A lower bound worked in full for aminophosphaethyne (H₂NCP), (4e, 3o)

The model geometry is planar C2v, with these bond lengths in Å: C–P 1.56; C–N 1.32; each N–H 1.01. Angles: P–C–N 180°, H1–N–C 121°. H is the Coulomb Hamiltonian of 4 electrons in the 3 natural orbitals of a ¹A₁ CASSCF/def2-SVP solution, with 13 inner orbitals (9 a₁, 1 b₁, 3 b₂) kept full.

Orbitals (C2v labels; main atomic weights):
1 (b₁): π(C–N); N 2p 85%, C 2p 14%
2 (b₁): π(C–P); P 3p 64%, C 2p 32%
3 (b₁): π*(C–P, C–N); C 2p 52%, P 3p 36%

With E_pq = Σ_σ a†_pσ a_qσ, and leaving out the constant energy of the nuclei and inner orbitals, H = Σ h_pq E_pq + ½ Σ (pq|rs)(E_pq E_rs − δ_qr E_ps). The integrals below, rounded to whole millihartrees (mEh), define this finite model, whose lower bounds say nothing about the continuum. Those not related to them by permutation symmetry are zero.
h₁₁ = −1590, h₂₂ = −1203, h₃₃ = −1037, h₁₂ = 57, h₁₃ = −13, h₂₃ = −164
(11|11) = 596, (22|22) = 388, (33|33) = 400, (11|22) = 254, (11|33) = 319, (22|33) = 372
(12|12) = 20, (13|13) = 52, (23|23) = 102
(11|12) = 35, (11|13) = 79, (11|23) = 99, (12|13) = 31, (12|22) = −27, (12|23) = −15, (12|33) = −27, (13|22) = −41, (13|23) = −8, (13|33) = −38, (22|23) = 3, (23|33) = 42

Enclose its lowest singlet energy E by a trial state and a certificate short enough to check.

Energy bounds are rounded outwards (lower ones down, upper ones up), and floors on eigenvalues are rounded down. Gaps come from the printed energies.

The determinant Φ with occupations |220⟩ has E₀ = 2h₁₁ + 2h₂₂ + (11|11) + (22|22) + 4(11|22) − 2(12|12) = −3626. These orthogonal functions have its spin:
E₃₂²Φ/2, with coupling to Φ (23|23) = 102, lies −2h₂₂ + 2h₃₃ − (22|22) + (33|33) − 4(11|22) + 4(11|33) + 2(12|12) − 2(13|13) = 540 above it
E₃₁²Φ/2, with coupling to Φ (13|13) = 52, lies −2h₁₁ + 2h₃₃ − (11|11) + (33|33) − 4(11|22) + 4(22|33) + 2(12|12) − 2(23|23) = 1218 above it
On Φ and these, H − E₀ has the lower triangle [0; 102, 540; 52, 20, 1218]. The coefficients 1, −0.18, −0.04 give E ≤ −3626 − 21.1472/1.034 ≤ −3646.45. Full CI, which is numerically exact, gives E ≤ −3646.459, so the correlation energy E₀ − E is 20.459 mEh.

On 4 electrons, H is a sum over pairs of K = (h + h′)/3 + v, where h and h′ act on the pair's two electrons and v is their repulsion. A singlet has on average 3 singlet and 3 triplet pairs. Each costs at least K's lowest eigenvalue for its spin (the D condition). The normalized pair 11 has 2×(−1590)/3 + 596 = −464.0, and 12 has (−1590 − 1203)/3 + 254 ± 20. Here are K's blocks, as rounded lower triangles, each with a floor on its eigenvalues that was proved by exact elimination.
Singlet 11, 12, 13, 22, 23, 33: [−464.0; 76.4, −657.0; 105.6, 75.3, −504.7; 20.0, −11.3, −21.2, −414.0; 43.8, −60.3, −16.0, −73.1, −272.7; 52.0, −11.3, −59.9, 102.0, −17.9, −291.3] ≥ −704.7
Triplet 12, 13, 23: [−697.0; 13.3, −608.7; 30.3, 0, −476.7] ≥ −703.0
So E ≥ −3×704.7 − 3×703.0 = −4223.1, a gap of 2819% of the correlation energy.

Holes give the Q condition. The full shell has the Fock elements F₁₁ = −1590 + 596 + 2×254 − 20 + 2×319 − 52 = 80, F₂₂ = −1203 + 388 + 2×254 − 20 + 2×372 − 102 = 315, F₃₃ = −1037 + 400 + 2×319 − 52 + 2×372 − 102 = 591, F₁₂ = 19, F₁₃ = −39 and F₂₃ = 48, and the energy tr(h + F) = −2844. Its 2 holes have −F for h and the same repulsion, and form one singlet pair.
Singlet 11, 12, 13, 22, 23, 33: [436.00; 22.63, −121.00; 166.88, 82.00, −300.00; 20.00, −65.05, −21.21, −242.00; 43.84, −17.00, −54.00, −63.64, −432.00; 52.00, −11.31, 1.41, 102.00, −8.49, −782.00] ≥ −802.46
So E ≥ −2844 − 802.46 = −3646.46, which is exact but for rounding, since any state of one pair is allowed.